Is there a gap in a four-state chain with the move 10 ↔ 23?

Each site of an infinite chain has the states |0⟩, |1⟩, |2⟩, |3⟩, and H = Σhᵢ, where hᵢ acts on 2 consecutive sites as P₁ + (1/2)P₂, with orthogonal projectors on
P₁: |10⟩ + 2|23⟩
P₂: |30⟩
Bound Δ, the infimum of the positive spectrum over all finite defects and domain walls between zero-energy states.

All bounds are rounded outwards (lower ones down, upper ones up). The percentage width comes from the printed bounds.

The moves conserve the counts N(1) + N(2) and N(1) + N(3). Up to period 3, the repeating patterns on which no term acts are 0, 1, 2, 3, 02, 12, 13, 002, 012, 022, 032, 112, 113, 122, 132 and 133.

Upper bounds. H maps a finite defect in such patterns only to other shapes and positions of it, and any positive level among these is at least Δ. A search of thousands of defects for low levels gave these examples:
- …222 333… and …222 10 333… form a closed class, which stays in place. On it 5H = [[4,2], [2,1]]. Here there is 1 zero mode, and the next level is 1.
- …333 000… cannot move. On it H = 1/2.
- …111 000… and …111 23 000… form a closed class, which stays in place. On it 10H = [[2,4], [4,13]]. Here the lowest level is (15 − √185)/20 ≤ 0.0699265.

On 3 sites, h₁+h₂ splits the strings on which it acts into connected classes:
010 023 (and 6 more with this spectrum): [[1,2], [2,4]]/5, eigenvalues 0, 1
030 (and 6 more with this spectrum): 1/2
100 230: [[2,4], [4,13]]/10, characteristic polynomial 10x² − 15x + 1, eigenvalues (15 − √185)/20, (15 + √185)/20

A short certificate, checked exactly, is M = {h₁,h₂} + ΣᵢΣ_P aᵢ(P) g(P) Pᵢ ≥ 0, where h = Σg(P) P:
projector | g | a₁, a₂ | g − Σa
P₁ | 1 | 0.93, 0.002 | 0.068
P₂ | 1/2 | 0.001, 0.431 | 0.068
The anticommutators have total weight 1 at distance 1, as in H², and farther terms commute and have products ≥ 0. So the translates of M add up to at most H² − 0.068H, and Δ ≥ 0.068. On each class of connected states on which a term acts, M is
010 023 (and 3 more with this spectrum): [[1,2], [2,4]]/2500, eigenvalues 0, 1/500
030 (and 2 more with this spectrum): 431/2000
100 230: [[372,1144], [1144,3519]]/2000, eigenvalues 0.0000427, 1.95
101 231 (and 2 more with this spectrum): [[93,186], [186,372]]/500, eigenvalues 0, 93/100
300 (and 3 more with this spectrum): 1/2000

Lower bounds. Let εₘ be the least nonzero level of m consecutive terms with open ends. Terms more than 1 apart commute, so their products are ≥ 0, and ‖h‖ ≤ 1. Squaring the block and adding its translates, as Knabe did, then gives Δ ≥ (mεₘ − 1)/(m − 1), which no length below makes positive. More flexibly, a semidefinite program makes Σᵢⱼhᵢhⱼ/(m − |i − j|) − γΣhᵢ/m + Y⊗1 − 1⊗Y ≥ 0 on the block, where Y acts on the excited states of m − 1 terms, within each class of strings that they connect. Over all translates Y cancels and only distant products are missing, so H² ≥ γH and Δ ≥ γ.
m | largest matrix | εₘ ≥ | in the class of | unknowns in Y | γ | seconds
2 | 2 | 0.0699 | 100 | 2 | 0.0699264 | 0.04
3 | 4 | 0.0699 | 0100 | – | not run | 0.02
4 | 4 | 0.0699 | 00100 | – | not run | 0.04
5 | 8 | 0.0699 | 000100 | – | not run | 0.3

What mattered at m = 2. Each version of that inequality is limited by a worst block state (uncertified), whose products at distance 0, 1, … add up to about the best γ, in units of its energy. With Y = 0 it has 40, 60% of its energy on successive terms, whereas Y forces equal shares.
version | % of its energy in the leading parts of h | products by distance | γ
Y = 0 | P₂: 60, P₁: 40 | 0.702, −1.241 | none
full | P₂: 68, P₁: 32 | 0.6581, −0.5882 | 0.0699264

So 0.0699264 ≤ Δ ≤ 0.0699265, a width of under 0.001% of the upper bound.